How much do the electrons of U¹¹⁺ repel?

The uranium ion U¹¹⁺ has 81 electrons and a fixed nucleus, with H = Σᵢ(−½∇ᵢ² − 92/rᵢ) + W (continuum, nonrelativistic, atomic units), where W sums 1/rᵢⱼ over 3240 pairs. Bound ⟨W⟩ and ⟨Σ1/rᵢ⟩ in an exact ground state, of energy E.

Bounds are rounded outwards (lower ones down, upper ones up). The gap and percentages come from the printed numbers.

The Hartree–Fock determinant [Xe] 4f¹⁴ 5d¹⁰ 5f 6s² ²F° gives E ≤ −25635. So for any number t, a lower bound L on H + tW gives, in the ground state, t⟨W⟩ ≥ L − E ≥ L + 25635. Smearing the 81 electrons to Gaussians of width s lowers their repulsion, and their difference from a screening charge (charges q shaped like exp(−r²/a²)) has a positive Coulomb energy. Dropping that square gives Onsager's inequality W ≥ Σᵢu(rᵢ) − D, with u(r) = maxₛ[Σq erf(r/√(a² + s²))/r − 1/(√(2π)s)] and D = ΣΣqq′/√(π(a² + a′²)). That leaves independent electrons, whose lowest levels we add up. At t = 0, (q, a) = (3.5, 0.022), (13.9, 0.08), (34.3, 0.24), (28.9, 0.67) gives D ≤ 9402.51 (the unrounded sum of self-energies near 222, 963, 1956, 497 and cross terms near 662, 562, 170, 2127, 672, 1572). At a few radii, with one term for each Gaussian and the smeared electron's self-energy last, adding the terms as rounded:

r | best s | u(r) | screened charge 92 − ru
0.01 | 0.012 | 150 + 193 + 161 + 49 − 33 = 520 | 86.8
0.03 | 0.017 | 102 + 184 + 160 + 49 − 23 = 472 | 77.8
0.1 | 0.036 | 35.0 + 124.1 + 150.9 + 48.2 − 11.1 = 347.1 | 57.3
0.3 | 0.084 | 11.7 + 46.3 + 103.4 + 45.3 − 4.7 = 202.0 | 31.4
1 | 0.31 | 3.50 + 13.90 + 34.29 + 27.30 − 1.29 = 77.70 | 14.3
3 | 1.2 | 1.17 + 4.63 + 11.43 + 9.61 − 0.33 = 26.51 | 12.5

Lower bounds on the filled levels of −½∇² − 92/r + u are 1s² −3728.52, 2s² −657.19, 2p⁶ −637.93, 3s² −172.22, 3p⁶ −162.37, 3d¹⁰ −143.49, 4s² −49.18, 4p⁶ −44.54, 4d¹⁰ −35.74, 4f¹⁴ −23.49, 5s² −15.83, 5p⁶ −13.96, 5d¹⁰ −10.62, 6s² −6.93, 5f −6.62, so E ≥ −16646.52 − 9402.51 ≥ −26050. That gap, 415 or 1.6% of the upper bound's size, gets divided by t, so t can't be small, while a large t distorts the atom.

The ground state's kinetic energy is |E| (virial theorem), so rescaling it gives the sharper 2|E| − t⟨W⟩ ≤ 2√(|E||L|). As |E| − √(|E||L|) grows with |E| here, 25635 may stand for |E|. The table shows both versions.

t | L | ⟨W⟩, plain | ⟨W⟩, rescaled
−1 | −37411 | ≤ 11776 | ≤ 10667
−0.95 | −36734 | ≤ 11684 | ≤ 10636
−0.7 | −33510 | ≤ 11250 | ≤ 10498
−0.5 | −31137 | ≤ 11004 | ≤ 10470
−0.3 | −28951 | ≤ 11054 | ≤ 10718
−0.2 | −27932 | ≤ 11485 | ≤ 11239
−0.1 | −26964 | ≤ 13290 | ≤ 13123
0.07 | −25445 | ≥ 2714 | ≥ 2719
0.15 | −24791 | ≥ 5626 | ≥ 5673
0.2 | −24404 | ≥ 6155 | ≥ 6230
0.3 | −23694 | ≥ 6470 | ≥ 6597
0.5 | −22543 | ≥ 6184 | ≥ 6382
0.7 | −21577 | ≥ 5797 | ≥ 6046

At t = −0.5, with u and D multiplied by 0.5, (q, a) = (2.6, 0.019), (10.6, 0.061), (31.9, 0.17), (35.6, 0.39) gives 0.5D ≤ 6032.91 (the unrounded sum of self-energies near 71.0, 367, 1194, 648 and cross terms near 243, 274, 134, 1056, 539, 1506) and, per electron, the lower bounds 1s² −3943.36, 2s² −825.29, 2p⁶ −814.40, 3s² −295.72, 3p⁶ −289.61, 3d¹⁰ −277.99, 4s² −137.84, 4p⁶ −134.46, 4d¹⁰ −128.03, 4f¹⁴ −119.09, 5s² −77.80, 5p⁶ −75.97, 5d¹⁰ −72.54, 5f³ −67.93, so H + tW ≥ −25103.31 − 6032.91 ≥ −31137. Hence ⟨W⟩ ≤ 2(25635 − √(25635 × 31137))/(−0.5) ≤ 10470.

At t = 0.3, with u and D multiplied by 1.3, (q, a) = (4.5, 0.026), (17.3, 0.099), (35.9, 0.34), (14.2, 1.2) gives 1.3D ≤ 9385.13 (the unrounded sum of self-energies near 404, 1568, 1966, 87.1 and cross terms near 1116, 695, 78.1, 2573, 299, 600) and, per electron, the lower bounds 1s² −3645.76, 2s² −597.83, 2p⁶ −574.03, 3s² −135.30, 3p⁶ −123.89, 3d¹⁰ −102.11, 4s² −26.10, 4p⁶ −21.35, 4d¹⁰ −12.61, 5s² −3.10, 5p⁶ −1.72, 4f¹⁴ −1.32, 13 at the edge of the continuum −0.01, so H + tW ≥ −14307.93 − 9385.13 ≥ −23694. Hence ⟨W⟩ ≥ 2(25635 − √(25635 × 23694))/0.3 ≥ 6597.

So 6597 ≤ ⟨W⟩ ≤ 10470, around the determinant's 9074. The width is 43% of that value and 9.3 times the energy gap, and rescaling removed 15% of the plain interval. The virial theorem also gives 92⟨Σ1/rᵢ⟩ = ⟨W⟩ + 2|E|, so ⟨Σ1/rᵢ⟩ is between (6597 + 51270)/92 ≥ 628 and (10470 + 52100)/92 ≤ 681. The determinant has 2 × 91.4 + 2 × 21.7 + 6 × 21.7 + 2 × 8.6 + 6 × 8.5 + 10 × 8.5 + 2 × 3.9 + 6 × 3.8 + 10 × 3.6 + 14 × 3.4 + 2 × 1.8 + 6 × 1.7 + 10 × 1.5 + 1 × 1.2 + 2 × 0.9 ≈ 656, subshell by subshell. The ratio of repulsion to nuclear attraction, ⟨W⟩/(⟨W⟩ + 2|E|), lies between 0.112 and 0.170.